One electron on the bare nuclei of C₄H₃NO₃ (SMILES O=[N+]([O-])c1ccco1)

The 11 nuclei of C₄H₃NO₃ are fixed by this idealized Z-matrix, in bohr and degrees:
O1
N2 O1 2.35
O3 N2 2.35 O1 126
C4 N2 2.7 O1 116 O3 180
C5 C4 2.6 N2 132 O1 0
C6 C5 2.7 C4 105 N2 180
C7 C6 2.6 C5 106 C4 0
O8 C7 2.55 C6 111 C5 0
H9 C5 2.05 C4 127 N2 0
H10 C6 2.05 C5 128 C4 180
H11 C7 2.05 C6 134 C5 180
One nonrelativistic electron in ℝ³ has H = −½Δ − Σ Zᵢ/rᵢ in atomic units. We enclose the deepest levels of this ion, C₄H₃NO₃⁵⁷⁺.

Bounds are rounded outwards (lower ones down, upper ones up). Percentages come from the printed numbers.

Near a nucleus Z, the other 10 attract by Φ + U₁ + U₂ + …, where the multipole Uₗ has the angular mean square (Mₗrˡ)²/(2l+1), so M₁ is the field. Its 1s level should be near e = −Z²/2 − Φ. Distances are shown rounded, but all sums use them unrounded.
O1: Φ = 7/2.35 + 8/4.19 + 6/4.29 + 6/5.47 + 6/8.000 + 6/8.37 + 8/6.56 + 1/5.40 + 1/9.75 + 1/10.2 ≈ 10.456, so e ≈ −42.456. The fields, 1.3 from N2, 0.46 from O3, 0.33 from C4, 0.20 from C5 and 6 more, combine to M₁ = 2.38; M₂ = 0.680 and M₃ = 0.244.
N2: Φ = 2×8/2.35 + 6/2.7 + 6/4.84 + 6/6.88 + 6/6.61 + 8/4.47 + 1/5.65 + 1/8.84 + 1/8.31 ≈ 14.250, so e ≈ −38.750. The fields, 1.4 from O1, 1.4 from O3, 0.82 from C4, 0.40 from O8 and 6 more, combine to M₁ = 0.402; M₂ = 0.903 and M₃ = 0.508.
O3: Φ = 8/4.19 + 7/2.35 + 6/4.33 + 6/6.84 + 6/8.42 + 6/7.46 + 8/4.95 + 1/7.92 + 1/10.5 + 1/8.75 ≈ 10.622, so e ≈ −42.622. The fields, 1.3 from N2, 0.46 from O1, 0.33 from O8, 0.32 from C4 and 6 more, combine to M₁ = 2.39; M₂ = 0.667 and M₃ = 0.241.
C4: Φ = 8/4.29 + 7/2.7 + 8/4.33 + 6/2.6 + 6/4.21 + 6/4.09 + 8/2.56 + 1/4.17 + 1/6.21 + 1/5.98 ≈ 15.205, so e ≈ −33.205. The fields, 1.2 from O8, 0.96 from N2, 0.89 from C5, 0.44 from O1 and 6 more, combine to M₁ = 0.509; M₂ = 0.818 and M₃ = 0.335.
C5: Φ = 8/5.47 + 7/4.84 + 8/6.84 + 6/2.6 + 6/2.7 + 6/4.23 + 8/4.26 + 1/2.05 + 1/4.28 + 1/6.27 ≈ 12.782, so e ≈ −30.782. The fields, 0.89 from C4, 0.82 from C6, 0.44 from O8, 0.33 from C7 and 6 more, combine to M₁ = 1.82; M₂ = 0.552 and M₃ = 0.226.
C6: Φ = 8/8.000 + 7/6.88 + 8/8.42 + 6/4.21 + 6/2.7 + 6/2.6 + 8/4.24 + 1/4.28 + 1/2.05 + 1/4.29 ≈ 11.764, so e ≈ −29.764. The fields, 0.89 from C7, 0.82 from C5, 0.44 from O8, 0.34 from C4 and 6 more, combine to M₁ = 1.92; M₂ = 0.520 and M₃ = 0.223.
C7: Φ = 8/8.37 + 7/6.61 + 8/7.46 + 6/4.09 + 6/4.23 + 6/2.6 + 8/2.55 + 1/6.23 + 1/4.15 + 1/2.05 ≈ 12.306, so e ≈ −30.306. The fields, 1.2 from O8, 0.89 from C6, 0.36 from C4, 0.33 from C5 and 6 more, combine to M₁ = 2.06; M₂ = 0.604 and M₃ = 0.294.
O8: Φ = 8/6.56 + 7/4.47 + 8/4.95 + 6/2.56 + 6/4.26 + 6/4.24 + 6/2.55 + 1/6.24 + 1/6.21 + 1/3.89 ≈ 12.503, so e ≈ −44.503. The fields, 0.92 from C7, 0.92 from C4, 0.35 from N2, 0.33 from C6 and 6 more, combine to M₁ = 1.89; M₂ = 0.576 and M₃ = 0.228.

Cutting space into disjoint balls and their exterior, with Neumann conditions, lowers every level. For a nucleus alone in a ball of radius d, the slopes of hydrogen's regular s and p solutions at Zd give floors, in units of Z²: O (d = 0.7) has its first two levels above −0.503×64 and −0.181×64; N (d = 0.8) has its first two levels above −0.503×49 and −0.181×49; C (d = 0.9) has its first two levels above −0.504×36 and −0.183×36; H (d = 0.6) has no level under −2.557. In N2's ball the others attract by at most Σ Z/(distance − 0.8) ≈ 2×8/1.55 + 6/1.9 + 6/4.04 + 6/6.08 + 6/5.81 + 8/3.67 + 1/4.85 + 1/8.04 + 1/7.51, which rounds up to 19.7. The exterior's potential is harmonic, so it is lowest on some ball's surface. For each ball, here are that attraction, the floors under its first two levels, and the floor under the potential on its surface.
ball | others | first | second | surface
O1 | 12.9 | −45.1 | −24.5 | −24.4
N2 | 19.7 | −44.4 | −28.6 | −28.5
O3 | 13.1 | −45.3 | −24.7 | −24.6
C4 | 21.4 | −39.6 | −28.0 | −28.1
C5 | 17.3 | −35.5 | −23.9 | −24.0
C6 | 15.9 | −34.1 | −22.5 | −22.6
C7 | 17.0 | −35.2 | −23.6 | −23.7
O8 | 15.7 | −47.9 | −27.3 | −27.2
H9 (the worst H) | 14.5 | −17.1 | – | −16.2
So at most 8 levels lie under ρ = −28.6, set by N2's second level, and the ground energy is at least −47.9, against −1682 for the united atom.

With that count, Temple's lower bound lies about σ²/(−28.6 − e) under the energy of a trial function with variance σ². A plain 1s has σ² ≈ M₁²/Z² + 9M₂²/2Z⁴ + 45M₃²/Z⁶. The factor 1 + Σ Uₗ(1/(lZ²) + r/((l+1)Z)), over l ≤ L, cancels those multipoles and gains about 9M₁²/4Z⁴ + 15M₂²/2Z⁶ + 525M₃²/8Z⁸.
O1: σ² ≈ 2.38²/64 + 0.680²/910 + 0.244²/5825 ≈ 0.089, and with every remainder bounded it is at most 0.090, costing 0.090/13.9 = 0.0065. Polarizing gains 0.0031 + 1.3×10⁻⁵ + 2.3×10⁻⁷, and leaves σ² ≤ 0.00085, 9.4×10⁻⁵, 7.8×10⁻⁵ for L = 1, 2, 3.
N2: σ² ≈ 0.402²/49 + 0.903²/534 + 0.508²/2614 ≈ 0.0049, and with every remainder bounded it is at most 0.0051, costing 0.0051/10.2 = 0.00050. Polarizing gains 0.00015 + 5.2×10⁻⁵ + 2.9×10⁻⁶, and leaves σ² ≤ 0.0017, 0.00012, 6.3×10⁻⁶ for L = 1, 2, 3.
O3: σ² ≈ 2.39²/64 + 0.667²/910 + 0.241²/5825 ≈ 0.090, and with every remainder bounded it is at most 0.090, costing 0.090/14.0 = 0.0064. Polarizing gains 0.0031 + 1.3×10⁻⁵ + 2.3×10⁻⁷, and leaves σ² ≤ 0.00082, 9.4×10⁻⁵, 7.8×10⁻⁵ for L = 1, 2, 3.
C4: σ² ≈ 0.509²/36 + 0.818²/288 + 0.335²/1037 ≈ 0.0096, and with every remainder bounded it is at most 0.0098, costing 0.0098/4.61 = 0.0021. Polarizing gains 0.00045 + 0.00011 + 4.4×10⁻⁶, and leaves σ² ≤ 0.0026, 0.00015, 2.0×10⁻⁵ for L = 1, 2, 3.
C5: σ² ≈ 1.82²/36 + 0.552²/288 + 0.226²/1037 ≈ 0.093, and with every remainder bounded it is at most 0.094, costing 0.094/2.18 = 0.043. Polarizing gains 0.0058 + 4.9×10⁻⁵ + 2.0×10⁻⁶, and leaves σ² ≤ 0.0019, 0.00036, 0.00030 for L = 1, 2, 3.
C6: σ² ≈ 1.92²/36 + 0.520²/288 + 0.223²/1037 ≈ 0.10, and with every remainder bounded it is at most 0.11, costing 0.11/1.16 = 0.095. Polarizing gains 0.0064 + 4.3×10⁻⁵ + 1.9×10⁻⁶, and leaves σ² ≤ 0.0018, 0.00041, 0.00035 for L = 1, 2, 3.
C7: σ² ≈ 2.06²/36 + 0.604²/288 + 0.294²/1037 ≈ 0.12, and with every remainder bounded it is at most 0.13, costing 0.13/1.71 = 0.076. Polarizing gains 0.0074 + 5.9×10⁻⁵ + 3.4×10⁻⁶, and leaves σ² ≤ 0.0024, 0.00059, 0.00048 for L = 1, 2, 3.
O8: σ² ≈ 1.89²/64 + 0.576²/910 + 0.228²/5825 ≈ 0.056, and with every remainder bounded it is at most 0.056, costing 0.056/15.9 = 0.0035. Polarizing gains 0.0020 + 9.5×10⁻⁶ + 2.0×10⁻⁷, and leaves σ² ≤ 0.00044, 4.1×10⁻⁵, 3.0×10⁻⁵ for L = 1, 2, 3.

Lehmann's method treats the 8 functions together: if (H−λ)(H−ρ) is negative on the span of m of them, m levels lie between λ and ρ. Terms between sites are bounded by Cauchy–Schwarz. This and Ritz's upper bounds take 1.2 s of interval arithmetic. The table has each level's enclosure without polarization, its widths before rounding as L grows, and the best enclosure.
level | near | L=0 | widths at L=1, 2, 3 | best | width/Φ
1 | O8 | [−44.5064, −44.5027] | 3×10⁻⁵, 2×10⁻⁶, 2×10⁻⁶ | [−44.504749, −44.504746] | 2×10⁻⁵%
2 | O3 | [−42.6284, −42.6219] | 6×10⁻⁵, 6×10⁻⁶, 5×10⁻⁶ | [−42.625110, −42.625104] | 6×10⁻⁵%
3 | O1 | [−42.4625, −42.4560] | 6×10⁻⁵, 6×10⁻⁶, 5×10⁻⁶ | [−42.459160, −42.459154] | 6×10⁻⁵%
4 | N2 | [−38.75024, −38.74974] | 0.0002, 1×10⁻⁵, 7×10⁻⁷ | [−38.7499533, −38.7499525] | 6×10⁻⁶%
5 | C4 | [−33.2074, −33.2052] | 0.0006, 3×10⁻⁵, 5×10⁻⁶ | [−33.205841, −33.205835] | 4×10⁻⁵%
6 | C5 | [−30.826, −30.781] | 0.0008, 0.0001, 0.0001 | [−30.7878, −30.7876] | 0.002%
7 | C7 | [−30.377, −30.305] | 0.001, 0.0003, 0.0003 | [−30.3134, −30.3130] | 0.003%
8 | C6 | [−29.853, −29.763] | 0.002, 0.0003, 0.0003 | [−29.7703, −29.7700] | 0.003%

The O levels spread over at least 2.04, from O8 up to O1. The C levels spread over at least 3.43, from C4 up to C6. To more digits C7's e is in [−30.3056067, −30.3056066], so level 7 lies between 0.00739 and 0.00780 below it. The balls' −47.9 was 7.6% too low.